38 particles with the Riesz repulsion 1/r⁶ in a periodic 2D cell

38 identical classical particles lie in a periodic cell of area 38, which is a 1 : 3 rectangle. They and their images interact by v(r) = 1/r⁶. Enclose e₀, the least value of the energy per particle e.

Bounds, including those on the frustration, are rounded outwards (lower ones down, upper ones up). Gaps come from the printed bounds.

The edges are 3.559, 10.677, and the wave exp(2πik·x) with indices (n₁ n₂) has k² = q/114, where q = 9n₁² + n₂². Take Ewald's split v = s + w with s = ∫ exp(−τr²) τ² dτ/Γ(3) over τ > π, and let a hat denote the Fourier transform. Then e = b + ½ Σ s(r) + ½ Σ m ŵ(k). The first sum is over a particle's partners and images, averaged over particles, and the second over k ≠ 0, with m = |Σ exp(2πik·x)|²/1444. The constant is b = [ŵ(0) − w(0)]/2 = 1.2919. Both sums are nonnegative, so e₀ ≥ 1.291.

A Bravais lattice fits if its reciprocal basis has integer indices with determinant ±38. The best found are:
basis | q | first three r (partners) | ½ Σ s | ½ Σ m ŵ | e, at most
(2 9) (2 −10) | 117, 136 | 1.013 (2), 1.092 (2), 1.128 (2) | 0.626 | 0.207 | 2.125
(1 10) (3 −8) | 109, 145 | 0.978 (2), 1.128 (2), 1.139 (2) | 0.703 | 0.220 | 2.215
(3 −5) (1 11) | 106, 130 | 0.964 (2), 1.068 (2), 1.257 (2) | 0.7883 | 0.2364 | 2.317
(2 8) (4 −3) | 100, 153 | 0.937 (2), 1.158 (2), 1.174 (2) | 0.87184 | 0.24833 | 2.413
None of 304 numerical descents beats the first.

Following Delsarte and Yudin, move a function g(x) = Σ g_k cos(2πk·x)/38 from the first sum to the second. Both stay nonnegative if g lies below s summed over images and g_k ≥ −ŵ(k), and the bound rises by [g₀ − g(0)]/2. Linear programs find g, and Taylor bounds on boxes prove the inequality. Gaps are relative to the 0.833 between b and the upper bound. Unused waves have g_k = 0, so their ½ Σ m ŵ is dropped, which is listed for the best trial on the same scale. The relaxed (dual) optimum can give an unused wave an impossible m ≤ −0.002, and the first with k² < 5.5 is named.
q up to | waves | lower bound | gap | dropped | violated | seconds
37 | 40 | 1.386 | 89% | 25% | m(2 2) = −0.48 | 0.2
73 | 76 | 1.766 | 43% | 25% | m(0 9) = −0.15 | 0.3
121 | 128 | 1.869 | 31% | 12% | m(3 8) = −0.046 | 0.7
250 | 268 | 2.079 | 5.5% | under 0.1% | m(0 16) = −0.11 | 1.1
373 | 402 | 2.096 | 3.5% | under 0.1% | m(6 8) = −0.18 | 1.8
565 | 588 | 2.096 | 3.5% | under 0.1% | m(8 1) = −0.033 | 2.8
So 2.096 ≤ e₀ ≤ 2.125.

Some waves of the best certificate, with m averaged over those related by symmetry (uncertified; 0 means zero within the solvers' tolerance):
indices | number | q | k | ŵ | ŵ + g_k | m, relaxed | m, trial
(0 1) | 2 | 1 | 0.094 | 7.35 | 11.6 | 0 | 0
(0 2) | 2 | 4 | 0.187 | 6.34 | 10.2 | 0 | 0
(0 3) | 2 | 9 | 0.281 | 5.05 | 8.31 | 0 | 0
(0 10) | 2 | 100 | 0.937 | 0.185 | 0.113 | 0 | 0
(2 8) | 4 | 100 | 0.937 | 0.185 | 0.053 | 0 | 0
(3 5) | 4 | 106 | 0.964 | 0.152 | 0.013 | 0 | 0
(1 10) | 4 | 109 | 0.978 | 0.138 | 0.030 | 0 | 0
(2 9) | 4 | 117 | 1.013 | 0.106 | 0 | 0.21 | 0.50
(3 6) | 4 | 117 | 1.013 | 0.106 | 0 | 0.21 | 0
(0 11) | 2 | 121 | 1.030 | 0.0931 | 0.014 | 0 | 0
(1 11) | 4 | 130 | 1.068 | 0.0696 | 0 | 0.11 | 0
(3 7) | 4 | 130 | 1.068 | 0.0696 | 0 | 0.095 | 0
(2 10) | 4 | 136 | 1.092 | 0.0574 | 0 | 0.38 | 0.50
(0 12) | 2 | 144 | 1.124 | 0.0444 | 0 | 0.24 | 0
(4 0) | 2 | 144 | 1.124 | 0.0444 | 0 | 0.42 | 0
(3 8) | 4 | 145 | 1.128 | 0.0430 | 0.0083 | 0 | 0
(4 1) | 4 | 145 | 1.128 | 0.0430 | 0 | 0.10 | 0.50
(4 2) | 4 | 148 | 1.139 | 0.0391 | 0 | 0.011 | 0
(1 12) | 4 | 153 | 1.158 | 0.0333 | 0.015 | 0 | 0
(4 3) | 4 | 153 | 1.158 | 0.0333 | 0 | 0.080 | 0
Over all waves, and from unrounded values, the trial's ½ Σ (ŵ + g_k) m is 2% of the gap, and its pairs' s − g is the rest.

The infinite triangular crystal has e = 2.0706. This cell provably frustrates it, by between 0.025 and 0.055 per particle.